Ground state of 24 particles with the Yukawa repulsion exp(−2r)/r on a ring torus

24 identical classical particles lie on the torus (ρ − 1.25)² + z² = 1 (ρ is the distance from the z axis). Each of the 276 pairs adds v = exp(−2r)/r, with r the straight-line distance. Enclose the lowest energy E₀ over all configurations.

Bounds are rounded outwards (lower ones down, upper ones up). Gaps come from the printed bounds.

The tangent in r² at r = 3.25 gives v ≥ 0.0021973 − 0.00016424r² (rounded outwards). All points lie in a ball of squared radius 5.0625, so Σ_pairs r² ≤ 2916, and E₀ ≥ 0.12. A regular 24-gon at ρ = 2.25 has the distances 0.587, 1.165, 1.722, 2.25, 2.739, 3.182, 3.57, 3.897, 4.157, 4.347, 4.462, 4.5. Unrounded, they give v = 0.526, 0.0836, 0.0185, 0.00494, 0.00152, 0.000541, 0.000222, 0.000106, 5.89×10⁻⁵, 3.86×10⁻⁵, 2.99×10⁻⁵, 2.74×10⁻⁵, so E₀ ≤ 15.3.

The best of 600 numerical descents (point group C2v), with its particles grouped by place on the meridian, and with distances and energies from the unrounded positions:
particles | ρ | z | azimuths φ (°) | nearest r | Σv within
1 | 0.25 | 0 | 180 | 1.475 | 0
4 | 1.05 to 1.34 | 0.98 to 1 | 0 83 180 277 | 1.32 to 1.44 | 0.0760
4 | 1.89 to 2 | 0.67 to 0.76 | 35 132 228 325 | 1.32 to 1.35 | 0.0081
7 | 2.25 | 0 | 0 68 102 162 198 258 292 | 1.34 to 1.46 | 0.1681
4 | 1.89 to 2 | −0.76 to −0.67 | 35 132 228 325 | 1.32 to 1.35 | 0.0081
4 | 1.05 to 1.34 | −1 to −0.98 | 0 83 180 277 | 1.32 to 1.44 | 0.0760
Pairs between rows add 2.6103. The total, verified and rounded up, gives E₀ ≤ 2.947.

Let K(x, x′) = Σ_m K_m(s, s′) cos m(φ − φ′), s being the place on the meridian. If each K_m is a positive semidefinite form in a few functions of s, then Σ_ij K, with i = j included, is a sum of squares. Subtracting it and sharing the one-body terms among the pairs gives E₀ ≥ 276 min [v − 2K(x, x′) + W(x) + W(x′)] with W = −K(x, x)/23. With functions adapted to the trial configuration above, a semidefinite program picks K at sampled positions, and the minimum is then bounded rigorously on small cells that cover all positions. Its dual, the relaxed optimum, is a pair distribution that no configuration need have. The table gives its (uncertified) particle count and mean z in zones cut midway between the rows above. Gaps are relative to 24a|v′(a)| = 4.42, with a = 1.35 the median nearest distance.
functions for m = 0, 1, … | relaxed optimum | lower bound | gap | seconds
4 2 2 1 | 0.02 at −0.04, 5.12 at 1, 0.67 at 0.51, 11.94 at 0.02, 0.8 at −0.79, 5.45 at −0.99 | 1.21 | 39% | 4.4
6 4 3 2 1 1 | 0.35 at 0.01, 1.71 at 0.87, 9.49 at 0.75, 1.13 at 0.18, 9.92 at −0.76, 1.4 at −0.89 | 2.203 | 17% | 4.6
8 7 5 4 3 2 2 1 | 0.98 at 0.01, 4.67 at 0.96, 3.82 at 0.64, 5.99 at ≈0, 3.86 at −0.64, 4.68 at −0.96 | 2.795 | 3.4% | 4.6
12 9 9 7 6 5 4 3 3 2 1 | 0.73 at −0.01, 4.17 at 0.97, 4.57 at 0.65, 5.59 at 0.01, 4.85 at −0.64, 4.09 at −0.97 | 2.896 | 1.2% | 7.7
13 12 11 10 9 7 7 6 5 4 3 3 2 1 1 | 0.64 at ≈0, 3.95 at 0.96, 4.39 at 0.69, 6.61 at ≈0, 4.38 at −0.68, 4.03 at −0.96 | 2.906 | 0.93% | 12

A harmonic costs nothing on a thin ring where its own sum vanishes. On the trial's largest row, the unrounded angles give Σ_ij cos m(φ − φ′) = 0.31, 0.37, 0.75, 8.94, 1.11, 1.58, 11.11, 7.86, 0.05, 2.12, 38.93, 5.5, 0.11, 0.64 for m = 1 to 14. Of the best kernel's gap of 0.041 (with shares from unrounded values), 24% is the trial's Σ_ij K, led by m = 1 (5%), m = 3 (5%) and m = 2 (4%). Passing from sampled positions to whole cells loses 21%, and the rest is pairs above the minimum.

In all, 2.906 ≤ E₀ ≤ 2.947, a gap of 0.93% against the tangent's 64%.